Two-photon Rabi model with a Kerr term: can a converged truncation be trusted?

A doublet (σz = ±1, σ₊ = σ₋† = |↑⟩⟨↓|) couples to an untruncated oscillator a. In units of a's quantum,
H = a†a + 4σz + 0.001a†²a² + 0.45(a² + a†²)(σ₊ + σ₋).
Among the states that H connects to |0,↓⟩ (no quanta), the lowest level seems to settle when a few are kept. Is that plateau the sector's ground energy?

Bounds are rounded outwards (lower ones down, upper ones up). Gaps and percentages come from the printed numbers, and the percentage for the plateau is rounded up.

a²σ₊ annihilates |0,↓⟩, and a†²σ₊ and a†²σ₋ alternately generate |0,↓⟩, |2,↑⟩, |4,↓⟩, |6,↑⟩, |8,↓⟩, …. In this chain d(n) = ⟨n|H|n⟩ and β(n) = ⟨n−1|H|n⟩², counting sites from 0.
|4j,↓⟩: d(2j) = 4j − 4 + 0.001(4j)(4j−1) = 0.016j² + 3.996j − 4, β(2j) = 0.2025(4j)(4j−1).
|4j+2,↑⟩: d(2j+1) = (4j+2) + 4 + 0.001(4j+2)(4j+1) = 0.016j² + 4.012j + 6.002, β(2j+1) = 0.2025(4j+2)(4j+1).
Thus d = −4, 6.002, 0.012, 10.03, 4.056, 14.09, 8.132, 18.182, … and β = 0, 0.405, 2.43, 6.075, 11.34, 18.225, 26.73, 36.855, ….

Cut after sites 1, 2, 3, 4, 6 and 8, the chain gives the upper bounds −4.04032928, −4.04287711, −4.04320191, −4.04324294, −4.04325070 and −4.04325094.

Further along, a flat wave of alternating sign has about this energy:
n | (d(n) + d(n+1))/2 | β(n+1) | β(n+2) | mean d minus both √β
2 | 5.021 | 6.075 | 11.34 | −0.811
4 | 9.073 | 18.225 | 26.73 | −0.366
10 | 21.421 | 93.555 | 111.78 | 1.18
20 | 42.641 | 348.705 | 383.13 | 4.39
40 | 87.481 | 1345.005 | 1411.83 | 13.2
100 | 241.201 | 8221.905 | 8385.93 | 59.0
200 | 561.401 | 32643.405 | 32969.43 | 199
400 | 1441.801 | 130086.405 | 130736.43 | 720

For any weight q > 0, a link can lower the energy by at most qψ(n)² + (β/q)ψ(n−1)², by a completed square. So H ≥ diag R, with R(n) = d(n) − q(n) − β(n+1)/q(n+1) and q(0) = 0. The weights q(2j) = 0.75(4j) and q(2j+1) = 0.9(4j+2) give
R(2j) = 0.016j² + 3.996j − 4 − 0.75(4j) − 0.225(4j+1) = 0.016j² + 0.096j − 4.225,
R(2j+1) = 0.016j² + 4.012j + 6.002 − 0.9(4j+2) − 0.27(4j+3) = 0.016j² − 0.668j + 3.392.
So the lowest energy is E ≥ R(0) = −4.225.

Now keep up to 8 sites exact. For the tail, q(2j) = 0.625(4j) and q(2j+1) = 0.75(4j+2) give
R(2j) = 0.016j² + 3.996j − 4 − 0.625(4j) − 0.27(4j+1) = 0.016j² + 0.416j − 4.27,
R(2j+1) = 0.016j² + 4.012j + 6.002 − 0.75(4j+2) − 0.324(4j+3) = 0.016j² − 0.284j + 3.53.
Beyond site 7, R(n) ≥ R(8) = −2.35 ≥ x = −4.04327, so there the pivots of H − x, eliminated inwards by p(n) = d(n) − x − β(n+1)/p(n+1), are at least q(n). From q(8) = 10, rounding down:
p(7): 22.22527 − 48.6/10 → 17.36527
p(6): 12.17527 − 36.855/17.36527 → 10.05293
p(5): 18.13327 − 26.73/10.05293 → 15.47434
p(4): 8.09927 − 18.225/15.47434 → 6.92151
p(3): 14.07327 − 11.34/6.92151 → 12.43489
p(2): 4.05527 − 6.075/12.43489 → 3.56672
p(1): 10.04527 − 2.43/3.56672 → 9.36397
p(0): 0.04327 − 0.405/9.36397 → 0.00001
All are positive, so E ≥ −4.04327. Each row below is a separate certificate, whose pivots keep more digits than the worked ones. With S = d(0) − E ≈ 0.0433:
last site kept | lower (pivots) | upper (chain cut there) | gap/S | time
1 | −4.0447 | −4.0403 | 0.10 | 4 ms
2 | −4.0443 | −4.0428 | 0.035 | 4 ms
3 | −4.043275 | −4.043201 | 0.0017 | 4 ms
4 | −4.043264 | −4.043242 | 5.1e-4 | 4 ms
6 | −4.04325126 | −4.04325070 | 1.3e-5 | 5 ms
7 | −4.043250979 | −4.043250906 | 1.7e-6 | 4 ms

So the plateau is the lowest level, to within 0.00010% of S. The last trial state peaks on site 0, |0,↓⟩, with ⟨a†a⟩ ≈ 0.0130 and ⟨σz⟩ ≈ −0.991 (uncertified). The first bound is short by 420% of S.